A renormalized lower bound for the spin-½ XYZ chain with a three-spin term

Each site n ∈ ℤ has a spin Sₙ of length ½ (ħ = 1), and

H = Σₙ [−SˣₙSˣₙ₊₁ − 0.75 SʸₙSʸₙ₊₁ − 1.5 SᶻₙSᶻₙ₊₁ + SˣₙSᶻₙ₊₁Sˣₙ₊₂ + SʸₙSᶻₙ₊₁Sʸₙ₊₂].

Bound the ground-state energy per site, e, by consistent marginals that a matrix-product tensor compresses.

Bounds are rounded outwards (lower ones down, upper ones up). Gaps come from the printed numbers.

Take the matrix-product state with A(↑) = [[7, 0], [0, 2]] and A(↓) = [[0, 2], [2, 0]]. On the entries 11, 12, 22 of a symmetric M, its transfer map M → ΣAMAᵀ is [[49, 0, 4], [0, 18, 0], [4, 0, 4]], with leading eigenvalue (53 + √2089)/2 ≈ 49.35. Contracting with the fixed point [[0.919, 0], [0, 0.081]] (shown rounded) on both sides gives ⟨SˣₙSˣₙ₊₁⟩ = 0.04196, ⟨SʸₙSʸₙ₊₁⟩ = −0.03794, ⟨SᶻₙSᶻₙ₊₁⟩ = 0.24238 and ⟨SˣₙSᶻₙ₊₁Sˣₙ₊₂ + SʸₙSᶻₙ₊₁Sʸₙ₊₂⟩ = −0.00267, so e ≤ −0.3797. Bond dimension χ = 32 gives e ≤ −0.380464. The best product state found has −0.375000, which puts the correlation energy at about 0.005464. Gaps to −0.380464, in brackets below, are fractions of that.

Minimizing the energy over density matrices of a window whose left and right marginals agree gives e ≥ −0.397 on 3 sites (303%), −0.3828 on 4 (43%), −0.3822 on 5 (32%), −0.38071 on 6 (4.5%), −0.38069 on 7 (4.1%) and −0.380536 on 8 (1.3%), the last in 16 s.

Beyond six sites, keep only ω = (1⊗W⊗1)ρ(1⊗W⊗1)ᵀ, of side 4χ², where W sends the inner spins to the product of their matrices: ↑↑ → [[49, 0], [0, 4]], ↑↓ → [[0, 14], [4, 0]], ↓↑ → [[0, 4], [14, 0]], ↓↓ → [[4, 0], [0, 4]], and so on. If R and L multiply in one more spin's matrix on the right and on the left, the next length's ω′ ⪰ 0 has tr_right ω′ = (1⊗R)ω(1⊗R)ᵀ and tr_left ω′ = (L⊗1)ω(L⊗1)ᵀ. The state is also averaged over the rotation by π about z, which the six-site ρ must respect. The true state meets all these conditions whatever the tensor, so each entry below is a lower bound on e. A column ends when it stalls, closes the gap or grows costly.

sites | side of ρ | the tensor above | a χ = 3 tensor with energy −0.380429 | a χ = 4 tensor with energy −0.380463
8 | 256 | −0.38061 (2.7%), 0.3 s | −0.380536 (1.3%), 0.6 s | −0.380536 (1.3%), 2 s
12 | 4096 | −0.38059 (2.3%), 0.5 s | −0.380477 (0.24%), 2 s | −0.380467 (0.055%), 14 s
16 | 65536 | −0.38059 (2.3%), 0.7 s | −0.380475 (0.20%), 3 s | not run
24 | 2²⁴ | not run | −0.380475 (0.20%), 5 s | not run

Compression leaves a gap of 0.000003 at best in this table, 24 times smaller than the 0.000072 of eight full sites. A random χ = 2 tensor gives −0.38060 (2.5%) on 12 sites. Altogether −0.380467 ≤ e ≤ −0.380464. The lower bound comes from the table's entry for 12 sites and χ = 4, and the upper from the state with χ = 32, by separate certificates that are not printed.

uncertified mean | optimum on 12 sites, χ = 4 | a trial state of large χ
SˣₙSˣₙ₊₁ | 0.0451 | 0.0451
SʸₙSʸₙ₊₁ | −0.0413 | −0.0412
SᶻₙSᶻₙ₊₁ | 0.2410 | 0.2410
SˣₙSᶻₙ₊₁Sˣₙ₊₂ + SʸₙSᶻₙ₊₁Sʸₙ₊₂ | −0.0048 | −0.0047